Heat-bath dynamics of the Blume–Emery–Griffiths chain

Each site of an infinite chain has a spin +, 0 or −. A configuration's weight has a factor 3 for each bond ++ or −− and 2 for each spin 0. At rate 1 each site is redrawn given all the others. Bound the generator's gap Δ in equilibrium.

All bounds are rounded outwards (lower ones down, upper ones up). The percentage width comes from the printed bounds, as does the percentage after “at least”, which is rounded down.

Minus the generator is H = Σhᵢ, with projectors hᵢ = 1 − (conditional average over site i). In each context, with a dot for that site, the odds of +:0:− are
9:2:1 in +·+
3:2:1 in +·0 0·+
3:2:3 in +·− −·+
1:2:1 in 0·0
1:2:3 in 0·− −·0
1:2:9 in −·−

Path coupling gives Δ ≥ κ if a one-site difference between two copies always heals faster, by κ, than it spreads. The difference heals at rate 1, and spreads at the total variation by which it shifts a neighbour's law. When the site beyond is +, 0, −, that is:
difference | either side | worst total
+/0 | 1/4, 1/4, 5/24 | 1/2
+/− | 3/8, 1/3, 3/8 | 3/4
0/− | 5/24, 1/4, 1/4 | 1/2
So κ = 1 − 3/4 = 1/4.

H² is H plus anticommutators, and only nearby ones can be negative. They obey {hᵢ,hⱼ} ≥ −c(hᵢ + hⱼ), with c the largest canonical correlation below 1 between the two sites, given the rest. The leading cases, one for each nonzero value:
context | joint weights | c²
+··+ | [[27,6,3], [6,4,2], [3,2,3]] | (64x − 1)(9x − 1) = 0, x = 1/9
So c ≤ 1/3: H² ≥ (1 − 2c)H gives Δ ≥ 1/3.

The transfer matrix on +, 0, − is [[3,2,1], [1,2,1], [1,2,3]]. From (x − 2)(x² − 6x + 4) = 0 its top eigenvalue is 3 + √5, with left vector (1, 1.236, 1) and right (1, 0.6180, 1). Unrounded, these give P(++) = 0.2073, P(+0) = 0.0854, P(+−) = 0.0691, P(0+) = 0.0854, P(00) = 0.1056, P(0−) = 0.0854, P(−+) = 0.0691, P(−0) = 0.0854, P(−−) = 0.2073.

Upper bounds. A test function Σₓe^(ikx)uₓ gives Δ ≤ f/S, its Dirichlet form over its variance, per site. Below, [w] is 1 where the string w occurs and 0 elsewhere. For u = spin at k = 0, f sums probability × rate × |change|² over one direction of each move that contributes: +(0→+)+ 0.026393 × 3/4 × 1; +(0→+)0 0.032624 × 1/2 × 1; +(0→+)− 0.026393 × 3/8 × 1; +(−→+)+ 0.013197 × 3/4 × 4; +(−→+)0 0.016312 × 1/2 × 4; +(−→+)− 0.039590 × 3/8 × 4; +(−→0)+ 0.013197 × 1/6 × 1; +(−→0)0 0.016312 × 1/3 × 1; +(−→0)− 0.039590 × 1/4 × 1; 0(0→+)+ 0.032624 × 1/2 × 1; 0(0→+)0 0.040325 × 1/4 × 1; 0(0→+)− 0.032624 × 1/6 × 1; 0(−→+)+ 0.016312 × 1/2 × 4; 0(−→+)0 0.020163 × 1/4 × 4; 0(−→+)− 0.048936 × 1/6 × 4; 0(−→0)+ 0.016312 × 1/3 × 1; 0(−→0)0 0.020163 × 1/2 × 1; 0(−→0)− 0.048936 × 1/3 × 1; −(0→+)+ 0.026393 × 3/8 × 1; −(0→+)0 0.032624 × 1/6 × 1; −(0→+)− 0.026393 × 1/12 × 1; −(−→+)+ 0.039590 × 3/8 × 4; −(−→+)0 0.048936 × 1/6 × 4; −(−→+)− 0.11877 × 1/12 × 4; −(−→0)+ 0.039590 × 1/4 × 1; −(−→0)0 0.048936 × 1/3 × 1; −(−→0)− 0.11877 × 1/6 × 1. S is the Fourier sum of the covariances at all distances, and both come from unrounded values. The best few distinct bounds from each length of string, with k the best multiple of π/2 or π/3 for each u:
u | mean | covariance at distance 0, 1, … | k | S | f | Δ ≤
spin | 0 | 0.724, 0.276, 0.106 | 0 | 1.618 | 0.5393 | 0.334
[+] | 0.362 | 0.231, 0.0764, 0.0275 | 0 | 0.472 | 0.183 | 0.388
[0] | 0.276 | 0.200, 0.0292, 0.00426 | 0 | 0.2683 | 0.1907 | 0.711
[+] − [0] | 0.0854 | 0.631, 0.135, 0.0360 | 0 | 1.008 | 0.5640 | 0.560
[++] | 0.207 | 0.164, 0.0758, 0.0251 | 0 | 0.395 | 0.217 | 0.550
[00] | 0.106 | 0.0944, 0.0292, 0.00426 | 0 | 0.163 | 0.168 | 1.04
[+++] | 0.119 | 0.105, 0.0539, 0.0249 | 0 | 0.2883 | 0.2077 | 0.721
[000] | 0.0403 | 0.0387, 0.0138, 0.00426 | 0 | 0.07622 | 0.1055 | 1.39
Optimizing u on 2, 3, 4, 5 sites (6, 18, 54, 162 parameters, 0.1 s) gives Δ ≤ 0.333334, 0.333334, 0.333334, 0.333334 at k = 0.

Lower bounds. Let εₘ be the least nonzero level of m consecutive terms with the worst fixed boundary. Terms more than 1 apart commute, so their products are ≥ 0, and ‖h‖ ≤ 1. Squaring the block and adding its translates, as Knabe did, then gives Δ ≥ (mεₘ − 1)/(m − 1). A semidefinite program also finds a γ for which H² − γH splits into positive m-term pieces and positive distant products, so Δ ≥ γ.
m | largest matrix | εₘ ≥ | that boundary | Knabe | unknowns in the program | γ | seconds
2 | 9 | 2/3 | +…+ | 1/3 | 27 | 0.333333 | 0.04
3 | 27 | 0.5285 | +…+ | 0.292 | – | not run | <0.01
4 | 81 | 0.4606 | +…+ | 0.2808 | – | not run | 0.03
5 | 243 | 0.4226 | +…+ | 0.278 | – | not run | 0.3

So 1/3 ≤ Δ ≤ 0.333334, a width of under 0.001% of the upper bound. The level ε₅ exceeds Δ by at least 26%.